Sturmian bounds for Li₂H₈¹³⁺ as a centred octagonal pyramid

Nucleus 1 (charge 3) is at (0,0,0); nuclei 2–9 (charge 1) are at height z = 0, 1.5 from the z axis, at azimuths 0°, 45°, …, 315°; nucleus 10 (charge 3) is at (0,0,1.8). They are held fixed. An electron in ℝ³, at distances r₁, …, r₁₀ from them, has H = −½Δ − 3/r₁ − 1/r₂ − … − 1/r₉ − 3/r₁₀ in atomic units. We enclose its ground energy E.

Bounds are rounded outwards (lower ones down, upper ones up), and the ratios Mv/v up for E's lower bound and down for its upper one. Gaps and percentages of −E come from the printed bounds.

The point group C₈v makes the sites within {2–9} equivalent. The table gives the distances Rᵢⱼ, the potential of the other charges Zⱼ, and ⟨H⟩ (rounded up) in each nucleus's own 1s orbital. Distances, overlaps and matrices are shown rounded, but used unrounded.
site | to 1 | to 2–9 | to 10 | Σ Zⱼ/Rᵢⱼ | 1s energy
1 | – | 1.5 (×8) | 1.8 | 7.00 | −11.4
2 | 1.5 | 1.15 (×2), 2.12 (×2), 2.77 (×2), 3 | 2.34 | 7.02 | −6.79
10 | 1.8 | 2.34 (×8) | – | 5.08 | −9.58
Site 1 gives E ≤ −11.4, and merging all 14 units of charge gives E ≥ −98.

In the inner product of −½Δ + k²/2, k/rᵢ = Σₙ Pᵢₙ/n, where Pᵢₙ projects on the n² Sturmians of shell n about site i (hydrogen orbitals, all with exponent k). So H ≥ −k²/2 exactly when K = Σ ZᵢPᵢₙ/n is at most k (Birman–Schwinger). Past shell N, replacing 1/n by 1/(N+1) raises K and gives a lower bound on E, while replacing it by 0 gives an upper bound. As Σₙ Pᵢₙ = 1, either leaves a finite matrix.

For N = 1, K ≤ 7 + ½Σ ZᵢPᵢ₁, and that sum's nonzero eigenvalues are those of Mᵢⱼ = S(Rᵢⱼ)Zⱼ, with the overlap S(R) = (1+kR)e^(−kR). For a positive v, the top one lies between the least and greatest (Mv)ᵢ/vᵢ (Collatz–Wielandt). At k = 8.6, S(1.15) = 0.00056 and the rest are under 0.0005. With v = 1 the greatest ratio is 3.001. So K ≤ 7 + 3.001/2 ≤ 8.6, and E ≥ −36.98.
For the upper bound, K ≥ Σ ZᵢPᵢ₁. At k = 3.05, S(1.15) = 0.136, S(1.5) = 0.057, S(1.8) = 0.027, S(2.12) = 0.012, S(2.34) = 0.0064, S(2.77) = 0.0020 and S(3) = 0.0011. Here are M, with its columns summed over equivalent sites, and a v:
M | 1 | 2–9 | 10 | v | Mv/v
1 | 3 | 0.460 | 0.080 | 1 | 3.080
2 | 0.172 | 1.300 | 0.019 | 0 | –
10 | 0.080 | 0.051 | 3 | 1 | 3.080
So K reaches 3.080 ≥ 3.05, and E ≤ −4.65125.

More shells, with k tuned, give these bounds in interval arithmetic. Only functions invariant under C₈v are needed, as the ground state is positive.
N | functions | tail 14/(N+1) | lower | upper | gap/(−E) | time
1 | 3 | 7 | −36.2 | −4.8 | 273% | 20 ms
2 | 10 | 14/3 | −22.3 | −5.5 | 146% | 10 ms
3 | 22 | 7/2 | −16.6 | −7.1 | 83% | 10 ms
4 | 40 | 14/5 | −13.8 | −8.8 | 43% | 20 ms
6 | 98 | 2 | −12.1 | −10.9 | 10% | 30 ms
8 | 192 | 14/9 | −11.74 | −11.25 | 4.3% | 60 ms
12 | 540 | 14/13 | −11.59 | −11.43 | 1.4% | 0.3 s
16 | 1160 | 14/17 | −11.555 | −11.483 | 0.63% | 1.8 s
19 | 1854 | 7/10 | −11.545 | −11.498 | 0.41% | 5.0 s
From N = 12 to 19 the gap falls like N^−2.7. The upper bound passes site 1's −11.4 by N = 12. An uncertified Ritz calculation in 484 Gaussians gives −11.526.

A cut only misprices the weight beyond it. Here, uncertified, are the N = 19 trial state's weights ⟨Pᵢₙ⟩ in percent, the Gaussians' ⟨1/rᵢ⟩ = −∂E/∂Zᵢ, and the same derivative of the N = 2 lower bound.
site | n=1 | 2 | 3 | 4 | 5 | 6 | 7 | 8 | n>8 | ⟨1/rᵢ⟩ | at N=2
1 | 78.4 | 18.6 | 2.4 | 0.3 | 0.1 | 0.1 | <0.1 | <0.1 | 0.1 | 2.96 | 4.66
2 | 0.1 | 1.4 | 7.8 | 22.4 | 30.6 | 17.4 | 6.0 | 3.8 | 10.5 | 0.666 | 2.22
10 | 0.3 | 0.7 | 3.0 | 11.4 | 24.8 | 26.2 | 12.0 | 5.4 | 16.2 | 0.578 | 4.22
So ⟨−½Δ⟩ ≈ −11.53 + 3×2.96 + 8×0.666 + 3×0.578 ≈ 4.4. Cutting only some sites from 12 shells to 2 drops the lower bound from −11.59 to −17.95 for {2–9} (55% of −E), −13.61 for {10} (18%) and −11.82 for {1} (2.0%).

Multiplying every length by t, at N = 12, with the nuclear repulsion U ≥ 46.20/t:
t | E | gap/(−E) | E + U at least
0.25 | [−30.169, −30.153] | 0.053% | 154
0.5 | [−18.489, −18.453] | 0.20% | 73.9
0.75 | [−13.922, −13.842] | 0.58% | 47.6
1 | [−11.59, −11.43] | 1.4% | 34.6
1.25 | [−10.23, −9.96] | 2.7% | 26.7
1.5 | [−9.35, −8.95] | 4.5% | 21.4
2 | [−8.33, −7.61] | 9.5% | 14.7
E rises with t (Lieb–Simon), so each row's lower bound holds out to the next, starting from −98 at t = 0. That keeps E + U above Li²⁺'s −4.5 for all t ≤ 2.